Seven quantum particles joined as a network of 10 bonds: bounds from springs

Seven distinguishable particles of mass 1 move in the two-dimensional continuum at zero total momentum. They are bonded along 12, 16, 17, 23, 34, 45, 47, 56, 57, 67, and H = Σpᵢ²/2mᵢ + Σ_bonds v(r), with ħ = 1. Bound the ground-state energy E for v = √r and v = r⁴.

Bounds are rounded outwards (lower ones down, upper ones up), and the constants in their formulas in the safe direction. Percentages come from the printed numbers.

If the kinetic energy is at least Σap², with each p conjugate to its bond, then E is at least the sum of the lowest levels e(a) of ap² + v. The naive split divides each particle's 1/2m equally among its bonds. Any springs kr²/2 on the bonds give a split that wastes nothing: if their ground state has ⟨r²⟩ = D on a bond, then a = kD²/2 and p = Σₗ⟨rₗ·r⟩pₗ/⟨r²⟩ (optimized Hall–Post). In the tables D, a and e are rounded down in turn, and sums count each bond of a row. For k = 1 the normal modes' z = ω² solve (z³ − 10z² + 29z − 21)(z³ − 10z² + 31z − 29) = 0, and are 1.09, 1.75, 3.45, 3.71, 4.80, 5.20, so Σω = ΣD ≈ 10.62.
bonds | naive a | D | a
12, 34 | 1/6 + 1/4 = 5/12 | 1.17606 | 0.69155
16, 45 | 1/6 + 1/6 = 1/3 | 1.04537 | 0.54639
17, 47 | 1/6 + 1/8 = 7/24 | 1.00479 | 0.50480
23 | 1/4 + 1/4 = 1/2 | 1.21105 | 0.73332
56 | 1/6 + 1/6 = 1/3 | 1.03458 | 0.53517
57, 67 | 1/6 + 1/8 = 7/24 | 0.96169 | 0.46242

For v = √r, scaling gives e(a) ≥ 1.51575 a^(1/5). The best springs obey k ∝ 1/D^(3/4), solved by iteration (0.06 s) and rounded.
bond | naive e | e at k = 1 | tuned k | D | a | e
12 (×2) | 1.272 | 1.40796 | 0.81 | 1.29596 | 0.68020 | 1.40331
16 (×2) | 1.216 | 1.34316 | 0.92 | 1.08436 | 0.54088 | 1.34044
17 (×2) | 1.184 | 1.32206 | 0.96 | 1.03525 | 0.51443 | 1.32706
23 | 1.319 | 1.42457 | 0.78 | 1.35872 | 0.71998 | 1.41935
56 | 1.216 | 1.33759 | 0.94 | 1.06052 | 0.52861 | 1.33430
57 (×2) | 1.184 | 1.29907 | 1 | 0.97496 | 0.47527 | 1.30621
Summing over bonds gives E ≥ 12.247 (naive), 13.50666 (k = 1) and 13.50769 (tuned k). Parabolas α + 0.34 kr²/2 that touch v lie above it, so envelope theory gives Σα + Σω ≤ 8.816 + 10.090 × √0.34, and E ≤ 14.700. A Gaussian with variances sD has ⟨H⟩ ≤ 2.5223/s + 11.075 s^(1/4), so E ≤ 13.589 at s = 0.928. Write it as exp(−ρ²/4s). Any function of this hyperradius ρ sees at most −0.84077∇² + 6.0454 √ρ in 12 dimensions, the operator that reproduces those terms, so E ≤ 13.570.
Thus 13.50769 ≤ E ≤ 13.570. Relative to the best upper bound, the three splits fall short by 9.7%, 0.47% and 0.46%, and the envelope misses by 8.3%. Tuning the springs closes 2% of the gap left at k = 1.

For v = r⁴, scaling gives e(a) ≥ 2.34482 a^(2/3). The best springs obey k ∝ D, solved by iteration (0.06 s) and rounded.
bond | naive e | e at k = 1 | tuned k | D | a | e
12 (×2) | 1.308 | 1.83368 | 0.98 | 1.19426 | 0.69886 | 1.84658
16 (×2) | 1.127 | 1.56715 | 0.91 | 1.10075 | 0.55130 | 1.57652
17 (×2) | 1.031 | 1.48658 | 0.88 | 1.06449 | 0.49858 | 1.47434
23 | 1.477 | 1.90680 | 1 | 1.21729 | 0.74089 | 1.91990
56 | 1.127 | 1.54562 | 0.9 | 1.09742 | 0.54194 | 1.55863
57 (×2) | 1.031 | 1.40216 | 0.85 | 1.03065 | 0.45145 | 1.37990
Summing over bonds gives E ≥ 11.598 (naive), 16.03156 (k = 1) and 16.03321 (tuned k). Parabolas α + 2.87 kr²/2 that touch v lie below it, so envelope theory gives Σα + Σω ≥ −4.315 + 10.174 × √2.87, and E ≥ 12.920. A Gaussian with variances sD has ⟨H⟩ ≤ 2.5437/s + 98.823 s², so E ≤ 16.282 at s = 0.234. Functions of its hyperradius see at most −0.84790∇² + 0.58824 ρ⁴ in 12 dimensions, so E ≤ 16.206.
Thus 16.03321 ≤ E ≤ 16.206. Relative to the best upper bound, the three splits fall short by 28%, 1.1% and 1.1%, and the envelope misses by 20%. Tuning the springs closes under 1% of the gap left at k = 1.